Quantum energy of scalar vibrations on a two-dimensional net with coordination 4, 5 and 6 at T = 1/2

The infinite net has sites A to E in each cell (r₁,r₂). The bonds are A–C, A–C(0,−1), A–D, A–D(0,−1), B–B(0,1), B–D, B–D(0,−1), B–E, B–E(0,−1), C–C(0,1), C–E(−1,0), E–E(0,1) and their translates, where a bare letter means cell 0. Each site has one displacement u, with mass 1 on A, B, D, E and 2 on C. Bonds have energy ½κ(u − u′)², with κ = 1 on every bond. With ħ and Boltzmann's constant 1, bound W, the excess of the quantum over the classical mean energy per mode.

Bounds are rounded outwards (lower ones down, upper ones up), and the gaps between them come from the printed numbers.

W is the mean of g = T(y coth y − 1), y = √x, over the eigenvalues x = ω² of D, the matrix of force constants with each row divided by the mass of its site. As a sum of 2Tx/(x + ν²) over Matsubara frequencies ν, g(x) has derivatives of alternating sign. The absolute entries of D map the site weights (1, 4, 1, 2, 3) to (10, 42, 6, 18, 30), at most 21/2 times as much, so x ≤ 21/2.

Site A has two springs to mass 2 and two springs to mass 1, so Dᵢᵢ = 4 and (D²)ᵢᵢ = 4² + 2×1/2 + 2×1 = 19.
Site B has six springs to mass 1, so Dᵢᵢ = 6 and (D²)ᵢᵢ = 6² + 6×1 = 42.
Site C has two springs to mass 2 and three springs to mass 1, so Dᵢᵢ = 5/2 and (D²)ᵢᵢ = (5/2)² + 2×1/4 + 3×1/2 = 33/4.
Site D has four springs to mass 1, so Dᵢᵢ = 4 and (D²)ᵢᵢ = 4² + 4×1 = 20.
Site E has one spring to mass 2 and four springs to mass 1, so Dᵢᵢ = 5 and (D²)ᵢᵢ = 5² + 1/2 + 4×1 = 59/2.

For k = 0, 1, …, the moments mₖ = ⟨xᵏ⟩ begin 1, 43/10, 95/4, 5917/40, 79043/80, 1102873/160, 15831349/320, 231689347/640. The means of (21/2 − x)xᵏ begin 31/5, 107/5, 2029/20, 22607/40, 55703/16, 916123/40.

A Gauss, Radau or Lobatto rule replaces the spectrum by a few weighted nodes with the same moments up to order K, fixing none, one or both ends of x's range as nodes. The others are the roots of a polynomial that is orthogonal under the weight which vanishes at those ends. The rule integrates a Hermite interpolant of g, whose remainder has one sign, so rules with a node at 0 give lower bounds and the others upper bounds.
K = 1: Lobatto gives (62/105) g(0) + (43/105) g(21/2), so W ≥ 0.460.
   Gauss gives g(43/10), so W ≤ 0.571.
K = 2: Radau gives (526/2375) g(0) + 0.7785 g(475/86), so W ≥ 0.542.
   Radau gives 0.87963 g(107/31) + (263/2185) g(21/2) ≈ 0.4181 + 0.1354, so W ≤ 0.554.
K = 3: Lobatto gives 0.16056 g(0) + 0.78379 g(2029/428) + 0.055648 g(21/2) ≈ 0 + 0.4836 + 0.0626, so W ≥ 0.5462.
   Gauss, from the roots of 1052x² − 9160x + 14403, gives 0.51168 g(2.0595) + 0.4883 g(6.648) ≈ 0.1554 + 0.3927, so W ≤ 0.5481.
K = 4: Radau, from the roots of 28806x² − 294137x + 633634, gives 0.0836246 g(0) + 0.552012 g(3.08822) + 0.364363 g(7.12274) ≈ 0 + 0.23878 + 0.30873, so W ≥ 0.54751.
   Radau, from the roots of 68412x² − 533222x + 721057, gives 0.4270753 g(1.74127) + 0.5530394 g(6.05301) + 0.01988532 g(21/2) ≈ 0.11159 + 0.41380 + 0.02237, so W ≤ 0.54776.
K = 5: Lobatto, from the roots of 1442114x² − 13732607x + 27015243, gives 0.07022 g(0) + 0.50407513 g(2.7771722) + 0.41809390 g(6.7453808) + 0.00760895 g(21/2) ≈ 0 + 0.19906692 + 0.33994475 + 0.00856128, so W ≥ 0.547572.
   Gauss, from the roots of 1059748x³ − 13261210x² + 44557892x − 33408421, gives 0.2340446 g(1.050808) + 0.4825006 g(4.043765) + 0.2834548 g(7.418977) ≈ 0.0383779 + 0.2615874 + 0.2476464, so W ≤ 0.547612.

Gaps are relative to the last row's midpoint, W ≈ 0.548.
K | W ≥ | W ≤ | gap/W
6 | 0.5475993 | 0.5476046 | 0.00097%
7 | 0.54760069 | 0.54760152 | 0.00015%
8 | 0.54760124 | 0.54760136 | 2.2×10⁻⁵%
These rules and 20 exact moments took 0.1 s. The Wigner–Kirkwood series begins 43/60 − 19/72 + 5917/37800 − 79043/756000 ≈ 0.5048. At K = 8, knowing only x ≤ 21 gives W ≤ 0.54760142, and having no ceiling W ≤ 0.54760152, which multiply the gap by 1.5 and 2.3.

The derivatives of √x and ln x alternate too, so the K = 8 rules put the zero-point energy per mode at 0.9851 ≤ ⟨ω⟩/2 ≤ 0.9895. For the classical free energy T⟨ln(ω/T)⟩ they give only the upper bound 0.6556, since the lower rule has a node at ω = 0.